Torsional levels of bromoacetyl fluoride

Let φ be the Br–C–C–O dihedral angle of bromoacetyl fluoride (SMILES O=C(F)CBr). In cm⁻¹, on 2π-periodic functions,

H = −(d/dφ)F(d/dφ) + V, F = 0.883 + 0.01 cos φ + 0.159 cos 2φ,
V = 289 − 80 cos φ + 68 cos 2φ − 239 cos 3φ − 46 cos 4φ + 8 cos 5φ.

V was fitted to MP2/def2-TZVPP energies along a relaxed scan (rms error 4 cm⁻¹), and F to the inverse reduced moment of inertia; the rounded numbers define H. Let E₀ < E₁ < … be the levels whose states are even in φ. Bound the ground level E₀ and the spacings above it, and find what they prove about the shape of bromoacetyl fluoride. All claims are about this model, not about experiment.

Bounds, including derived ones, the tabulated min U and any figure marked "at least", are rounded outwards (lower ones down, upper ones up). Percentages come from the printed numbers.

Between 0° and 180°, V peaks at 56° (487.0) and 180° (622.0). The well at 0° has V = 0.000 and V″ = 2495.00, so its harmonic quantum is √(2·1.05200·2495.00) = 72.453 and its harmonic ground level 36.227. The well at 110° has V = 41.412 and V″ = 2367.57, so its harmonic quantum is √(2·0.758420·2367.57) = 59.927 and its harmonic ground level 71.376.

For any S(φ), Barta's inequality with exp S gives E₀ ≥ min U, where U = V − (FS′)′ − FS′². A cosine series S makes U a polynomial in cos φ, whose minimum is checked by Sturm's theorem.

S = 7 cos φ gives U ≈ 269.3 − 74.5 cos φ + 85.8 cos 2φ − 237.2 cos 3φ − 44.1 cos 4φ + 8.0 cos 5φ, with the minima 7.4 at 0° and 8.1 at 110°.

S = 7 cos φ + 4.94 cos 2φ gives a U with the minima 28.15 at 0° and 28.14 at 110°.

S = 7.9 cos φ + 4.25 cos 2φ + 0.94 cos 3φ gives a U with the minima 34.824 at 7° and 34.876 at 110°.

cosines in S | best min U found | distance to the upper bound 35.316633, relative to the zero-point energy 35.3 | time
1 | 7.3 | 79% | 80 ms
2 | 28.1 | 20% | 100 ms
3 | 34.82 | 1.4% | 100 ms
4 | 35.3073 | 0.026% | 200 ms
6 | 35.316545 | 0.00025% | 500 ms

Excited levels need another argument. Keep cos mφ for m ≤ M. Within the omitted waves H ≥ 0.723m², and only the first 5 of them couple back, so a finite matrix bounds every level from below. That floor passes E₁ only from m ≈ √(71.05/0.723) = 9.9. The upper ends are Ritz values, and the results after this table use M = 36. Rows that would repeat the one above are left out.

M | E₀ | E₁ | time
6 | [−39, 55] | [−22, 94] | 8 ms
12 | [30.8, 36.0] | [48, 73] | 10 ms
18 | [35.310, 35.321] | [71.031, 71.058] | 20 ms
24 | [35.316628, 35.316636] | [71.04752, 71.04769] | 20 ms
30 | [35.316632, 35.316633] | [71.047608, 71.047609] | 30 ms

In this table Barta's bound with 4 cosines is passed at M = 18. The lowest harmonic level, 36.227, is too high by at least 0.91.

With E₁ in [71.047608, 71.047609], the spacing E₁ − E₀ is 35.730 to 35.731. The same truncation works in the other sector, where the bounds are subtracted before rounding. Among sin mφ, the lowest level is 35.730 to 35.731 above E₀. E₀ is about 451.7 below the lowest peak, at 56°.

Which levels belong to the well at 110°? A Ritz vector's residual, over the certified distance to the neighbouring levels, bounds the error in any probability (Davis–Kahan), here by 6×10⁻⁶. The weights from 56° to 180°, with its symmetric images, are:

level | energy | weight
E₀ | [35.316632, 35.316633] | ≤ 0.001
E₁ | [71.047608, 71.047609] | ≥ 0.999

So E₁ is the first of these levels to lie mostly in that range, and it is below the well's rim, 487.0. That conformer of bromoacetyl fluoride is 35.730 to 35.731 cm⁻¹ above the ground level. Against the well at 0°, the minima alone would say 41.41, and the harmonic levels 35.15.

Gaps and ratios use the printed bounds unless stated. Intermediate decimals and uncertified values are each rounded from full precision, but the harmonic levels and the differences between wells use the printed ones.